Three-index conditions on a few orbitals: the formamidinium ion (H₂NCHNH₂⁺) with its H1–N1–C–N2 dihedral at 125°, (8e, 7o)

The model geometry is planar C2v, with these bond lengths in Å: each C–N 1.31; N1–H1, N2–H4 1.01; N1–H2, N2–H5 1.01; C–H3 1.09. Angles: N2–C–N1 126°, H1–N1–C 120°, H2–N1–C 123°. Dihedral: N2–C–N1–H1 180°. From there the two halves turn rigidly about C–N1, until the dihedral H1–N1–C–N2 is 125°. H is the Coulomb Hamiltonian of 8 electrons in the 7 natural orbitals of a singlet CASSCF/cc-pVDZ solution, with 8 inner orbitals kept full. This finite model is defined by its integrals in double precision, and its lower bounds say nothing about the continuum.

Orbitals (main atomic weights):
1: π(C–N1); N1 2p 78%, C 2p 18%
2: σ(C–N1); N1 2p 42%, C 2p 31%
3: σ(N2–H4); N2 2p 47%, H4 1s 33%
4: π(C–N2); N2 2p 74%, C 2p 18%
5: π*(C–N); C 2p 58%, N2 2p 23%
6: σ*(N2–H4); H4 1s 59%, N2 2p 22%
7: σ*(C–N1); C 2p 30%, N1 2p 27%, C 2s 22%

The determinant Φ with occupations |2222000⟩ lies at −149.4498 hartree. E is H's lowest singlet eigenvalue, in millihartree (mEh) from there, and −E will be called the correlation energy. On which orbitals must T1 and T2′ be imposed to mend the DQG lower bound?

Energy bounds are rounded outwards (lower ones down, upper ones up). The gaps and percentages that follow come from the printed numbers.

⟨H⟩ is linear in the one- and two-electron density matrices (the moments), so its minimum under conditions that every state obeys is a lower bound, here certified in interval arithmetic. The minimizing moments are called the optimum. With annihilators a, occupations n = a†a and their total N, ⟨B†B⟩ ≥ 0 for any linear combination B of monomials aa (D), a†a† (Q) or a†a (G). For aaa (T1) or a†aa (T2), the three-electron terms cancel in ⟨B†B + BB†⟩ ≥ 0. T2′ is ⟨B†B + CC†⟩ ≥ 0, where C is of type a†aa and B adds single annihilators to it. The moments are spin-invariant, and obey the sum rules ⟨X(N − 8)⟩ = ⟨XS_z⟩ = 0 for X = 1 or a†a.

Full CI (490 singlet functions) gives a state Ψ with the leading weights |2222000⟩ 0.961, |2220200⟩ 0.016, |2202020⟩ 0.0062, |1122101⟩ 0.0047, |2022002⟩ 0.0039, |2211110⟩ 0.0037 and occupations 1.990, 1.985, 1.981, 1.964, 0.045, 0.019, 0.016. Ψ proves E ≤ −69.5202 and is numerically exact, so a lower bound's gap to that is its own slack. DQG gives E ≥ −74.81 in 1 s, a gap of 5.2898 mEh, or 7.6% of the correlation energy.

Restricted to k orbitals, T1 and T2′ are matrices with one row for each operator, or k(2k² − k + 1) spin-adapted rows. The DQG optimum, with (uncertified) occupations 1.987, 1.984, 1.980, 1.959, 0.052, 0.021, 0.017, violates them by over 10⁻⁵ on 6 of the 21 pairs, 29 of the 35 triples and 35 of the 35 quadruples of orbitals. An eigenvalue is the least value of a condition's mean square over B with coefficients of norm 1. Each line below adds the conditions on one of the most violated sets to DQG, or on all sets of a size at once, as separate matrices.
orbitals | rows | lowest eigenvalue | E ≥ | DQG gap closed
{4,6} | 14 | −0.0026 | −74.67 | 2.6%
{3,5} | 14 | −0.0022 | −74.79 | 0.4%
{3,4,6} | 48 | −0.0031 | −74.35 | 8.7%
{1,4,6} | 48 | −0.0030 | −74.64 | 3.2%
{3,5,6} | 48 | −0.0029 | −74.54 | 5.1%
{3,4,5,6} | 116 | −0.0048 | −73.76 | 20%
{3,4,5,7} | 116 | −0.0034 | −74.72 | 1.7%
{2,3,4,6} | 116 | −0.0033 | −73.97 | 16%
{1,4,6,7} | 116 | −0.0032 | −74.57 | 4.5%
all pairs | 294 | – | −74.63 | 3.4%
all triples | 1680 | – | −74.06 | 14%
all quadruples | 4060 | – | −71.98 | 53%

Now grow the best of those quadruples, 3 [σ(N2–H4)], 4 [π(C–N2)], 5 [π*(C–N)] and 6 [σ*(N2–H4)], by adding each time the orbital that exposes the lowest eigenvalue. The DQG optimum violates T1 on the set. For B = a₆↑a₄↓a₃↑ (braces are anticommutators), {B†, B} = n₃↑n₄↓n₆↑ + (1−n₃↑)(1−n₄↓)(1−n₆↑) = 1 − n₃↑ − n₄↓ − n₆↑ + n₃↑n₄↓ + n₃↑n₆↑ + n₄↓n₆↑ has the mean 0.0009 in Ψ, but −0.0016 in that optimum.
The DQG optimum violates T2′ on the set. For B = a†₅↓a₆↑a₃↓, {B†, B} = n₃↓(1−n₅↓)n₆↑ + (1−n₃↓)n₅↓(1−n₆↑) = n₅↓ − n₃↓n₅↓ + n₃↓n₆↑ − n₅↓n₆↑ has the mean 0.0015 in Ψ, but −0.0017 in that optimum. With 116 rows on {3,4,5,6} (1.0 s), E ≥ −73.76: 20% of the DQG gap is closed.

Adding orbital 1, 2 or 7 would expose an eigenvalue of −0.0012, −0.0018 or −0.0019, so 7 [σ*(C–N1)] is next. The previous optimum violates T1 on the enlarged set. Take B₁ = a₇↑a₆↑a₅↑ and B₂ = a₆↑a₄↑a₃↑.
rounded mean of | Ψ | optimum
{B₁†, B₁} = n₅↑n₆↑n₇↑ + (1−n₅↑)(1−n₆↑)(1−n₇↑) = 1 − n₅↑ − n₆↑ − n₇↑ + n₅↑n₆↑ + n₅↑n₇↑ + n₆↑n₇↑ | 0.9621 | 0.9634
{B₂†, B₂} = n₃↑n₄↑n₆↑ + (1−n₃↑)(1−n₄↑)(1−n₆↑) | 0.0005 | 0.0000
{B₁†, B₂} = −[n₆↑ + (1−n₆↑)]a†₅↑a†₇↑a₄↑a₃↑ = −a†₅↑a†₇↑a₄↑a₃↑ | −0.0049 | −0.0214
In the last column B₂ has a mean square of about zero, which by Cauchy–Schwarz leaves no room for such a cross term. For B = B₁ + 28B₂, ⟨B†B + BB†⟩ = 0.9634 + 784×0.0000 − 56×0.0214 = −0.2350, against 1.0797 in Ψ.
The previous optimum violates T2′ on the enlarged set. Take B₁ = a†₃↓a₆↑a₄↑, B₂ = a†₆↓a₇↑a₅↑, B₃ = a†₇↓a₇↑a₅↑ and B₄ = a†₆↓a₆↑a₅↑, with {B₁†, B₂} = {B₁†, B₃} = 0.
rounded mean of | Ψ | optimum
{B₁†, B₁} = (1−n₃↓)n₄↑n₆↑ + n₃↓(1−n₄↑)(1−n₆↑) = n₃↓ − n₃↓n₄↑ − n₃↓n₆↑ + n₄↑n₆↑ | 0.02246 | 0.02216
{B₂†, B₂} = n₅↑(1−n₆↓)n₇↑ + (1−n₅↑)n₆↓(1−n₇↑) | 0.00847 | 0.00730
{B₃†, B₃} = n₅↑n₇↑(1−n₇↓) + (1−n₅↑)(1−n₇↑)n₇↓ | 0.00195 | 0.00135
{B₄†, B₄} = n₅↑n₆↑(1−n₆↓) + (1−n₅↑)(1−n₆↑)n₆↓ | 0.00094 | 0.00112
{B₁†, B₄} = [n₆↑ + (1−n₆↑)]a†₄↑a†₆↓a₅↑a₃↓ = a†₄↑a†₆↓a₅↑a₃↓ | −0.00410 | −0.00394
{B₂†, B₃} = −[n₅↑n₇↑ − (1−n₅↑)(1−n₇↑)]a†₇↓a₆↓ = (1 − n₅↑ − n₇↑)a†₇↓a₆↓ | −0.00038 | −0.00046
{B₂†, B₄} = [n₅↑(1−n₆↓) − (1−n₅↑)n₆↓]a†₇↑a₆↑ = (n₅↑ − n₆↓)a†₇↑a₆↑ | 0.00061 | 0.00111
{B₃†, B₄} = [n₅↑ + (1−n₅↑)]a†₆↓a†₇↑a₇↓a₆↑ = a†₆↓a†₇↑a₇↓a₆↑ | −0.00004 | 0.00062
For B = B₁ − B₂ − 2B₃ + 5B₄, the last column gives ⟨B†B + BB†⟩ = 0.02216 + 0.00730 + 4×0.00135 + 25×0.00112 − 10×0.00394 − 4×0.00046 − 10×0.00111 − 20×0.00062 = −0.00188, against 0.01441 in Ψ. With 230 rows on {3,4,5,6,7} (1.5 s), E ≥ −73.34: 28% of the DQG gap is closed.

Adding orbital 1 or 2 would expose an eigenvalue of −0.0022 or −0.0027, so 2 [σ(C–N1)] is next. The previous optimum violates T1 on the enlarged set. For B = a₇↑a₃↑a₂↑, {B†, B} = n₂↑n₃↑n₇↑ + (1−n₂↑)(1−n₃↑)(1−n₇↑) = 1 − n₂↑ − n₃↑ − n₇↑ + n₂↑n₃↑ + n₂↑n₇↑ + n₃↑n₇↑ has the mean 0.0004 in Ψ, but −0.0007 in that optimum.
The previous optimum violates T2′ on the enlarged set. Take B₁ = a†₄↑a₇↑a₃↑ and B₂ = a†₄↑a₇↑a₂↑.
rounded mean of | Ψ | optimum
{B₁†, B₁} = n₃↑(1−n₄↑)n₇↑ + (1−n₃↑)n₄↑(1−n₇↑) = n₄↑ − n₃↑n₄↑ + n₃↑n₇↑ − n₄↑n₇↑ | 0.0083 | 0.0078
{B₂†, B₂} = n₂↑(1−n₄↑)n₇↑ + (1−n₂↑)n₄↑(1−n₇↑) | 0.0007 | 0.0000
{B₁†, B₂} = [(1−n₄↑)n₇↑ − n₄↑(1−n₇↑)]a†₃↑a₂↑ = −(n₄↑ − n₇↑)a†₃↑a₂↑ | −0.0019 | −0.0020
In the last column B₂ has a mean square of about zero, which by Cauchy–Schwarz leaves no room for such a cross term. For B = B₁ + 3B₂, ⟨B†B + BB†⟩ = 0.0078 + 9×0.0000 − 6×0.0020 = −0.0042, against 0.0032 in Ψ. With 402 rows on {2,3,4,5,6,7} (3.6 s), E ≥ −70.945: 73% of the DQG gap is closed.

Orbital 1 [π(C–N1)] comes last. With 644 rows on {1,2,3,4,5,6,7} (13 s), E ≥ −69.6392: 98% of the DQG gap is closed, and 0.1190 mEh (0.17% of the correlation energy) is left.

Leaving one orbital out loses part of the full gain, from DQG to T1 and T2′ on all orbitals:
orbital | occupation in Ψ | E ≥ | share of the full gain lost
1 [π(C–N1)] | 1.990 | −70.945 | 25%
2 [σ(C–N1)] | 1.985 | −72.56 | 56%
3 [σ(N2–H4)] | 1.981 | −73.08 | 67%
4 [π(C–N2)] | 1.964 | −71.96 | 45%
5 [π*(C–N)] | 0.045 | −72.23 | 50%
6 [σ*(N2–H4)] | 0.019 | −71.83 | 42%
7 [σ*(C–N1)] | 0.016 | −71.84 | 43%

So 6 of the 7 orbitals, with 62% of the rows, bring 75% of what all 7 gain.